Band bottom of a centred rectangular array of antidots with plane group cm

A particle in the infinite continuum has H = −∇²/(4π²) + V. The cell is spanned by perpendicular vectors of lengths 1 and 1.5, with the extra translation (1/2, 1/2). With centres in fractional coordinates, V = 1 in squares of side 0.34 (parallel to the axes) centred at (0.2, 1/4) and (0.3, 3/4); V = 1 in a square of side 0.16 (parallel to the axes) centred at (0, 0); and V = 0 elsewhere. Bound its least energy E₀.

Bounds are rounded outwards (lower ones down, upper ones up), and each term in a sum's upper bound is rounded up. Percentage widths come from the printed numbers.

The squares fill f = 4×0.34²/1.5 ≈ 0.30827 and 2×0.16²/1.5 ≈ 0.03413 of the cell. So ⟨V⟩ ≈ 0.34240, its variance is σ² ≈ 0.2252, and 0 ≤ E₀ ≤ 0.3424. Wave vectors are listed in the reciprocal basis, so exp(2πi G·r) is periodic for integers G = (h, j) with h + j even, and |G|² = h² + (4/9)j². The ground state is periodic, and every wave but the constant has kinetic energy t = |G|² ≥ 13/9. Temple's bound is ⟨V⟩ − σ²/(13/9 − ⟨V⟩) ≥ 0.138. Capping all those t at 13/9 lowers H to 13/9 + V minus 13/9 times the projector on the constant. So E is a lower bound if 13/9 + V − E is positive, with harmonic mean at least 13/9. At E = 0.2225 that mean is 1/(0.30827/(13/9 + 0.7775) + 0.03413/(13/9 + 0.7775) + 0.6576/(13/9 − 0.2225)) ≈ 1.44455.

The Fourier coefficients are V(G) = Σ V f F S, where F is the product of sin x/x at x = π × side × each Cartesian component of G, and S is the mean of exp(−2πi G·r) over the centres. Let w sum |V(G)|² over a set of equivalent G, so that by Parseval the w total σ². Off the constant, H ≥ t, so by the Schur complement any E below 13/9 with Σ w/(t − E) ≤ ⟨V⟩ − E is a lower bound. Try E = 0.2597, with F and w calculated from unrounded values:

G | count | t | F | S | w | w/(t − 0.2597) ≤
(1, 1) | 4 | 13/9 | 0.753, 0.941 | −0.309i, 1 | 0.024693 | 0.02085
(0, 2) | 2 | 16/9 | 0.695, 0.927 | −1, 1 | 0.06661 | 0.04388
(2, 0) | 2 | 4 | 0.395, 0.840 | −0.809, 1 | 0.00977 | 0.00262
(1, 3) | 4 | 5 | 0.324, 0.805 | 0.309i, 1 | 0.00684 | 0.00145
(2, 2) | 4 | 52/9 | 0.275, 0.778 | 0.809, 1 | 0.03613 | 0.00655
(0, 4) | 2 | 64/9 | 0.101, 0.726 | 1, 1 | 0.00629 | 0.00092
(3, 1) | 4 | 85/9 | −0.018, 0.650 | 0.809i, 1 | 0.00205 | 0.00023
(2, 4) | 4 | 100/9 | 0.040, 0.610 | −0.809, 1 | 0.000468 | 0.00005

The remaining 0.07235, or 32% of σ², has t ≥ 109/9 and adds at most 0.00611. The total, 0.08266, is under ⟨V⟩ − E ≥ 0.08269, so E₀ ≥ 0.2597, which beats 0.2225.

Now keep all waves below t = Λ, and write [g] for a function's matrix in them. Schur's bound subtracts ([V²] − [V]²)/(Λ − E) from [V]. Capping the kinetic energy at Λ replaces [V] by [1/(Λ + V − E)]⁻¹ − Λ + E, since a positive g is at least [1/g]⁻¹. Either way, E is a lower bound if t plus that matrix has no eigenvalue below E.

waves | Λ | Ritz (upper) | Schur | capped | width/(⟨V⟩ − E₀) | time
1 | 13/9 | 0.35 | 0.16 | 0.22 | 214% | 4 ms
7 | 4 | 0.293 | 0.261 | 0.266 | 45% | 4 ms
23 | 100/9 | 0.2838 | 0.2779 | 0.2782 | 9.2% | 6 ms
69 | 277/9 | 0.2821 | 0.2809 | 0.2810 | 1.8% | 20 ms
201 | 85 | 0.28187 | 0.28160 | 0.28160 | 0.45% | 0.1 s
597 | 256 | 0.281783 | 0.281734 | 0.281734 | 0.081% | 2.4 s

So 0.281734 ≤ E₀ ≤ 0.281783. From 69 waves on, the width falls about as Λ^−1.5. The Ritz state has kinetic energy 0.053, and 20% and 3.3% of its weight in the two sets of squares, which fill 31% and 3.4%.

Second-order perturbation theory has Σw/t ≈ 0.01710 + 0.03747 + 0.00244 + 0.00137 + 0.00625 + 0.00088 + 0.00022 + 0.00004, plus at most 0.00598. Its energy, in [0.2706, 0.2767], is provably too low.

At other strengths:

V scaled by | ⟨V⟩ | capped, one wave | E₀ from 201 waves
−1 | −0.3424 | −0.5154 | [−0.41559, −0.41524]
0.25 | 0.0856 | 0.0764 | [0.08145, 0.08147]
1 | 0.3424 | 0.2225 | [0.28160, 0.28187]
4 | 1.3696 | 0.3915 | [0.6980, 0.7005]